Bounds on the addition energy of an 11-site piece of the triangular lattice in the Hubbard model

The sites, with one orbital each, lie on a triangular grid:

     1   2
   3   4   5   6   7
 8   9          10  11

The 17 nearest-neighbour bonds are 1–2, 3–4–5–6–7, 8–9, 10–11, 1–3, 1–4, 2–4, 2–5, 3–8, 3–9, 4–9, 6–10, 7–10 and 7–11. The Hamiltonian is H = −t Σ hᵢⱼ + U Σ nᵢ↑nᵢ↓, where hᵢⱼ = Σσ (c†ᵢσ cⱼσ + h.c.) hops along a bond. Here t = −1 and U = 3, so energies are in units of |t|.

E(N) is the lowest energy of this finite lattice model with N electrons and any spin. We bound Δ = E(13) + E(11) − 2E(12).

Bounds are rounded outwards (lower ones down, upper ones up). Differences and percentages come from the printed numbers.

The one-electron levels are −2.078, −1.796, −1.576, −1 (twice), −0.563, −0.223, 0.553, 1.628, 2.628 and 3.426, so 12 free electrons close a shell below a gap of 0.340. Site by site, the frontier orbitals are (0.11, 0.45, −0.07, −0.44, 0.08, −0.05, −0.03, 0.69, −0.32, −0.03, 0.09) at −0.563 and (0.46, −0.21, 0.30, −0.20, −0.22, 0.45, 0.06, −0.04, −0.29, 0.06, −0.52) at −0.223.

energy | N = 11 | N = 12 | N = 13 | second difference
free electrons | −15.463 | −16.026 | −16.249 | 0.340
least interaction energy | 0 | 3 | 6 | 0
best determinant found (upper bounds) | −7.575 | −6.316 | −4.921 | 0.136
Lanczos vector (upper bounds) | −8.554 | −7.328 | −5.890 | 0.212

The Lanczos vectors have spins 1/2, 0 and 1/2. To prove Δ > 0, lower bounds on E(11) and E(13) must add up to more than 2×(−7.328) = −14.656. For each N we minimize ⟨H⟩ over moments for which ⟨A†B⟩ is a positive semidefinite matrix and ⟨A†(Σnᵢ − N)⟩ = 0, averaging over the symmetry (7↔10), and verify the dual solution in interval arithmetic. For N = 11 and 13 every multiplet has a member with total Sᶻ = ½, so that is fixed too. Rung 0 draws A and B from 1, cᵢσ, nᵢ, nᵢ↑nᵢ↓, cᵢ↑cᵢ↓ and the spins Sᵢ, and each later rung adds a family, all together with adjoints, spin-rotated images and i ↔ j.

rung | added | most moments | seconds | E(11) ≥ | E(12) ≥ | E(13) ≥ | Δ ≥ | Δ ≤
0 | – | 625 | 0.5 | −14.872 | −12.731 | −10.232 | −10.448 | 11.018
1 | nᵢ↓cᵢ↑ on the 11 sites | 899 | 0.9 | −10.212 | −8.806 | −6.873 | −2.429 | 3.168
2 | Sᶻᵢcⱼ↑ + S⁻ᵢcⱼ↓ on the 17 bonds | 2622 | 17 | −9.178 | −7.950 | −6.294 | −0.816 | 1.456

No rung decides the sign of Δ, which the trial states put at 0.212. The last brackets on the three energies are 0.624, 0.622 and 0.404 wide, which makes that on Δ 2.272 wide, or 1072% of the trial states' |Δ|.

Rung 2 gives these bounds when it is told less about the sector.

rung 2 with | E(11) ≥ | E(12) ≥ | E(13) ≥ | Δ ≥ | Δ ≤
no condition on Sᶻ | −9.193 | −7.950 | −6.336 | −0.873 | 1.456
only ⟨Σnᵢ⟩ = N | −9.193 | −7.950 | −6.337 | −0.874 | 1.456

These are some of the last rung's uncertified moments, with the symmetry-averaged trial states' in brackets.

moment | N = 11 | N = 12 | N = 13
⟨n₁⟩ | 0.953 (0.893) | 1.019 (1.023) | 1.099 (1.072)
⟨n₂⟩ | 0.996 (0.973) | 1.075 (1.054) | 1.189 (1.222)
⟨n₃⟩ | 1.038 (1.012) | 1.111 (1.078) | 1.225 (1.187)
⟨n₄⟩ | 1.058 (1.042) | 1.156 (1.252) | 1.260 (1.300)
⟨n₅⟩ | 0.965 (0.950) | 1.015 (0.993) | 1.077 (1.041)
⟨n₆⟩ | 0.959 (0.885) | 1.013 (0.934) | 1.073 (1.072)
⟨n₇⟩ | 1.044 (1.215) | 1.242 (1.249) | 1.317 (1.315)
Σ⟨nᵢ↑nᵢ↓⟩ | 1.462 (1.771) | 2.136 (2.346) | 2.887 (3.043)

Around other electron numbers, rung 2 gives:

N | E(N) ≥ | E(N) ≤ | Δ ≥ | trial Δ | Δ ≤
8 | −10.555 | −10.151 | – | – | –
9 | −10.519 | −9.998 | −0.638 | 0.353 | 1.395
10 | −10.079 | −9.492 | −0.713 | 0.432 | 1.606
11 | −9.178 | −8.554 | −0.921 | 0.288 | 1.536
12 | −7.950 | −7.328 | −0.816 | 0.212 | 1.456
13 | −6.294 | −5.890 | −0.521 | 0.338 | 1.146
14 | −4.351 | −4.114 | 0.298 | 0.867 | 1.341
15 | −1.636 | −1.471 | 0.016 | 0.356 | 0.686
16 | 1.425 | 1.528 | – | – | –